Temple and Schur bounds for Mn₄ as a centred triangle

All 4 sites are Mn³⁺ (s = 2). H = Σ J Sᵢ·Sⱼ over 6 bonds (model values, cm⁻¹):
J = 10 on 1–2, 2–4
J = 8 on 1–4
J = −8 on 1–3
J = −4 on 2–3, 3–4
Bound E(S), the lowest energy of total spin S, and find the ground state's spin.

Bounds are rounded outwards (lower ones down, upper ones up), and the squared elements w and the terms of Schur's sum are rounded up. Errors and differences come from the printed numbers.

With S(…) summing spins, H is H₀ = 8 S₁·S₄ + 10 S(1,4)·S₂ − 4 S(1,2,4)·S₃ plus V = −4 S₁·S₃. If S(1,4) and S(1,2,4) have spins a and b, H₀ has Kambe's levels ε = −a(a+1) + 7 b(b+1) − 2 S(S+1) − 66. Also −4 S₁·S₃ ≥ −4×2×2 = −16.

By Weyl, a sector's nth level is at least its nth ε − 16; ρ is this bound for n = 2. Its first Kambe state has ⟨H⟩ = η ≥ E, where each bond of V adds J × projection factors × the dot product of the groups it joins. V's squared elements w to other states follow from 6j symbols, and only nonzero ones are listed. Temple gives E ≥ η − Σw/(ρ − η) if η < ρ. The Schur complement gives E ≥ L if L < ρ and Σ w/(ε − 16 − L) ≤ η − L.

S = 4, 15 multiplets: (a, b) = (4, 2) at ε = −84, (3, 2) at −76, (2, 2) at −70, (1, 2) at −66, …
  η = −84 − 4×(5/6)×4 = −292/3, between −97.334 and −97.333, and ρ = −92.
  To (3, 2) at −76: w = 4²×4/7 < 9.143
  To (4, 3) at −42: w = 4²×125/63 < 31.75
  To (3, 3) at −34: w = 4²×5/147 < 0.5443
  Temple: E ≥ −97.334 − 41.4373/5.333 ≥ −105.11, worse than Weyl's −100.
  Schur: L = −99.36 works, as 9.143/7.36 + 31.75/41.36 + 0.5443/49.36 ≤ 1.243 + 0.768 + 0.012 = 2.023 ≤ 2.026.

S = 3, 17 multiplets: (a, b) = (3, 1) at ε = −88, (2, 1) at −82, (1, 1) at −78, (4, 2) at −68, …
  η = −88 − 4×2 = −96, and ρ = −98.
  To (2, 1) at −82: w = 4²×8/5 = 25.6
  To (4, 2) at −68: w = 4²×108/35 < 49.38
  To (3, 2) at −60: w = 4²×12/5 = 38.4
  To (2, 2) at −54: w = 4²×48/175 < 4.389
  Temple fails, as η ≥ ρ.
  Schur: L = −104.13 works, as 25.6/6.13 + 49.38/20.13 + 38.4/28.13 + 4.389/34.13 ≤ 4.177 + 2.454 + 1.366 + 0.129 = 8.126 ≤ 8.13. Weyl's −104 is better.

S = 2, 16 multiplets: (a, b) = (2, 0) at ε = −84, (3, 1) at −76, (2, 1) at −70, (1, 1) at −66, …
  η = −84 + 0 = −84, and ρ = −92.
  To (3, 1) at −76: w = 4²×24/5 = 76.8
  To (2, 1) at −70: w = 4²×3 = 48
  To (1, 1) at −66: w = 4²×21/5 = 67.2
  Temple fails, as η ≥ ρ.
  Schur: L = −100.3 works, as 76.8/8.3 + 48/14.3 + 67.2/18.3 ≤ 9.254 + 3.357 + 3.673 = 16.284 ≤ 16.3. Weyl's −100 is better.

Diagonalization certifies −98.41335 ≤ E(4) ≤ −98.41334. Errors from that upper end, relative to η − E ≈ −97.333 + 98.41334 = 1.08034, with Schur and Ritz keeping the lowest Kambe states exactly:
  Weyl: ≥ −100 (147%)
  Temple: ≥ −105.11 (620%)
  1 state: ≥ −99.36 (88%), ≤ −97.333 (100%)
  2 states: ≥ −98.60 (17%), ≤ −97.98 (40%)
  3 states: ≥ −98.55 (13%), ≤ −98.04 (35%)
  5 states: ≥ −98.54 (12%), ≤ −98.05 (34%)
  9 states: ≥ −98.41357 (0.021%), ≤ −98.4123 (0.096%)
Second-order perturbation theory, −97.333 − 9.143/8 − 31.75/42 − 0.5443/50 ≈ −99.24, is too low by 77% of η − E.

For other spins Weyl gives E(1) ≥ −84 from (3, 1), E(5) ≥ −78 from (4, 3), E(0) ≥ −60 from (4, 2), and no less for the rest. That leaves S = 2, 3 and 4 open. With every sector diagonalized, E(3) ≤ −100.061 and any other spin has E ≥ −98.41335, so 3 is lowest, by at least 1.64765 cm⁻¹.